Weighted clusters for the spin-1/2 Heisenberg model in a field on the J₁–J₂–J₃ honeycomb lattice, J = (1, 0.5, 0.2), h = 1.5

Spins 1/2 sit on the infinite J₁–J₂–J₃ honeycomb lattice. Its 2D cell has two sites (A1, A2), and A2(−1,0) is A2 shifted by (−1,0) cells. Each cell's twelve bonds form three symmetry classes:
class 1, J₁ = 1: A1–A2, A1–A2(−1,0), A1–A2(0,−1) (first neighbours, making a connected net)
class 2, J₂ = 0.5: A1–A1(1,0), A1–A1(0,1), A1–A1(1,−1), A2–A2(1,0), A2–A2(0,1), A2–A2(1,−1) (second neighbours, making separate nets)
class 3, J₃ = 0.2: A1–A2(1,−1), A1–A2(−1,1), A1–A2(−1,−1) (third neighbours, making separate nets)
H = Σ J Sᵢ·Sⱼ − h Σ Sᶻᵢ counts each bond once, with h = 1.5 and ħ = 1. Bound the ground-state energy per site, e.

Bounds are rounded outwards (lower ones down, upper ones up), and a tiny safety margin can shift even round values. Unless stated otherwise, gaps and percentages come from the printed numbers.

Let c₁, c₂, c₃ be the means of ⟨S·S⟩ over each class and m that of ⟨Sᶻ⟩ over the sites. Then e = 1.5 c₁ + 1.5 c₂ + 0.3 c₃ − 1.5 m. Let each bond take the field (5/22)|J| from each end. One bond splits by its total Sᶻ, with levels −0.75, 0.25, 1/44, 21/44 in class 1; −0.375, 0.125, 1/88, 21/88 in class 2; −0.15, 0.05, 1/220, 21/220 in class 3. Term by term, e ≥ −(3/2) × 0.75 − 3 × 0.375 − (3/2) × 0.15 = −2.4750.

Any state bounds e from above. These repeat a unit along the given cell vectors, perhaps with commuting or disjoint gates on top, so that interval arithmetic can evaluate them on the infinite lattice.
optimized unit | repeated by | e ≤
eight unentangled spins | (2,−2) (1,1) | −0.3589
eight spins with 48 commuting gates exp(−iθSᶻSᶻ), one a bond, in local axes | (2,−2) (1,1) | −0.4669
one 14-site cluster | (2,−3) (1,2) | −0.4910
one 16-site and one 8-site cluster joined by five 4-site gates | (4,−4) (1,2) | −0.4937

For Anderson's cluster bound, spread one cell's total couplings, 3 for c₁, 3 for c₂, 0.6 for c₃ and −3 for m, over the matching terms in a cluster, to make an operator W. Averaged over its symmetry copies, ⟨W⟩ = 2e in the ground state, so e ≥ λ/2 for its lowest eigenvalue λ. The weights can be tuned, and other terms added with weights that cancel over equivalent places, since neither changes that average. These are six of 50 clusters tried with tuned weights, each the best trade-off of bound and simplicity in its size range, except V, picked as a weaker contrast:
I, a triangle with two of its 19 neighbours: A1, A2, A2(1,−1), A1(1,0), A1(0,1)
II, A1 with six of its twelve neighbours: A1, A2, A2(−1,0), A2(0,−1), A2(−1,−1), A1(−1,0), A1(0,−1)
III, A1 with eight of its twelve neighbours: A1, A2, A2(−1,0), A2(0,−1), A2(−1,−1), A1(−1,0), A1(0,−1), A1(1,−1), A1(−1,1)
IV, a 6-site simplex with six of its 18 neighbours: A1, A2, A1(1,0), A2(0,−1), A1(1,−1), A2(1,−1), A1(0,1), A1(0,−1), A2(1,0), A2(−1,0), A1(2,−1), A2(1,−2)
V, a class-2 triangle with nine of its 21 neighbours: A1, A1(1,0), A1(1,−1), A2, A2(0,−1), A2(1,−1), A1(−1,0), A1(2,0), A1(1,1), A1(−1,1), A1(1,−2), A1(2,−2)
VI, a square with ten of its 24 neighbours: A1, A1(1,0), A2(0,1), A2(−1,1), A2, A1(0,1), A2(1,0), A2(−1,0), A1(1,1), A1(−1,1), A2(0,−1), A1(0,2), A2(1,−1), A1(−1,2)

The table has certified lower bounds on e, with the number of free weights in brackets. The gap is from a row's best bound to the best trial state's energy, relative to that energy's magnitude, 0.4937.
cluster | sites | bonds by class | equal weights | tuned weights | added pair terms | added three-site terms | gap | seconds
I | 5 | 4+4+1 | −0.8251 | −0.7418 (10) | −0.7381 (22) | −0.7178 (45) | 45% | 0.3
II | 7 | 7+8+3 | −0.6699 | −0.6219 (12) | −0.6187 (28) | −0.6008 (72) | 22% | 0.8
III | 9 | 9+12+5 | −0.6943 | −0.5777 (17) | −0.5752 (47) | −0.5639 (171) | 14% | 8
IV | 12 | 12+18+9 | −0.6857 | −0.5509 (4) | −0.5490 (10) | −0.5431 (27) | 10% | 5
V | 12 | 6+15+9 | −0.9605 | −0.6460 (6) | −0.6391 (16) | −0.6347 (48) | 29% | 13
VI | 14 | 15+24+10 | −0.6294 | −0.5458 (15) | −0.5429 (53) | not run | 10% | 23
On VI, tuned weights close 62% of the gap from −0.6294 and added pair terms 2.1%. The 9 sites of III beat the 12 of V by 0.0708.

Number the sites of IV from 1 to 12. Each row's terms share its weight evenly.
for | terms | equal weight | mean in a ground state of that W | tuned weight
c₁ | 1–2, 1–4, 2–3, 3–6, 4–5, 5–6 | 1.5 | −0.126 | 2.174
c₁ | 1–10, 2–7, 3–9, 4–8, 5–12, 6–11 | 1.5 | −0.277 | 0.826
c₂ | 1–3, 1–5, 2–4, 2–6, 3–5, 4–6 | 1 | −0.183 | 1.629
c₂ | 1–7, 1–8, 2–9, 2–10, 3–7, 3–11, 4–10, 4–12, 5–8, 5–11, 6–9, 6–12 | 2 | −0.092 | 1.371
c₃ | 1–6, 2–5, 3–4 | 0.2 | 0.122 | 0.487
c₃ | 7–9, 7–10, 8–10, 8–12, 9–11, 11–12 | 0.4 | 0.188 | 0.113
m | 1, 2, 3, 4, 5, 6 | −1.5 | −0.034 | −2.567
m | 7, 8, 9, 10, 11, 12 | −1.5 | 0.367 | −0.433
Equal weights let m be −0.034 on site 1 but 0.367 on the equivalent site 7. Tuning gives these two terms the weights −0.43 and −0.072, and both means become 0.133 in a mixture of the tuned W's lowest states. For total Sᶻ = −1, 0, 1, 2, 3, W's lowest levels are −1.0630, −1.0997, −1.1018, −1.1017, −1.0834, and no other sector goes below the least of them. With these rounded weights, interval Cholesky factorization proves W ≥ −1.1018, so e ≥ −0.5509.

That optimum still tells apart operators that the lattice makes equivalent. Added terms equalize the sets (a), (b) and (c) in turn, each the best of up to four tried, using three of the six further free weights.
set | added terms | mean just before its turn | weight
(a) | SˣSˣ + SʸSʸ on 1–6, 2–5, 3–4 | 0.024 | −0.148
(a) | SˣSˣ + SʸSʸ on 7–9, 7–10, 8–10, 8–12, 9–11, 11–12 | 0.069 | 0.148
(b) | SˣSˣ + SʸSʸ on 1–2, 1–4, 2–3, 3–6, 4–5, 5–6 | −0.138 | −0.177
(b) | SˣSˣ + SʸSʸ on 1–10, 2–7, 3–9, 4–8, 5–12, 6–11 | −0.118 | 0.177
(c) | SˣSˣ + SʸSʸ on 1–3, 1–5, 2–4, 2–6, 3–5, 4–6 | −0.063 | −0.12
(c) | SˣSˣ + SʸSʸ on 1–7, 1–8, 2–9, 2–10, 3–7, 3–11, 4–10, 4–12, 5–8, 5–11, 6–9, 6–12 | −0.054 | 0.12
The eight earlier weights are now 2.255, 0.745, 1.68, 1.32, 0.559, 0.041, −2.567, −0.433. With this rounding, W ≥ −1.0979, so e ≥ −0.5490, a gain of 0.0019. With unrounded weights, the three steps bring 64%, 22% and 14% of the gain.

The best lower bound is the table's entry for VI with added pair terms, whose certificate isn't printed. So −0.5429 ≤ e ≤ −0.4937, which is 0.1348 to 0.1840 below the unentangled state's −0.3589. Diagonalizing 16 sites with periods (3,−2) (1,2) gives an uncertified −0.5142.
uncertified mean | optimum of cluster VI | best trial state | difference × coefficient in e
c₁ | −0.1910 | −0.2035 | −0.0188
c₂ | −0.0608 | 0.0312 | 0.1380
c₃ | 0.0852 | 0.0494 | −0.0107
m | 0.1271 | 0.1667 | −0.0594
The last column adds up to 0.0491, which differs from cluster VI's gap of 0.0492 owing to rounding.

Retuning cluster IV, without added terms, at other values of h gives these bounds, beside its uncertified means:
h | e ≥ | c₁ | c₂ | c₃ | m
0 | −0.4682 | −0.20 | −0.13 | 0.08 | 0.00
0.5 | −0.4741 | −0.20 | −0.12 | 0.07 | 0.03
1 | −0.5009 | −0.20 | −0.09 | 0.06 | 0.08
2 | −0.6285 | −0.19 | −0.02 | 0.07 | 0.17
2.5 | −0.7304 | −0.11 | −0.01 | 0.13 | 0.24
3.5 | −1.0155 | 0.03 | 0.05 | 0.16 | 0.34
Used as a trial state at another h, the original ground state has energy e + (−m)(h − 1.5), which can't be below that row's bound. Since e ≤ −0.4937, h = 2.5 gives m ≤ (−0.7304 + 0.4937)/(−1) ≤ 0.237 and h = 0.5 gives m ≥ (−0.4741 + 0.4937)/1 ≥ 0.019.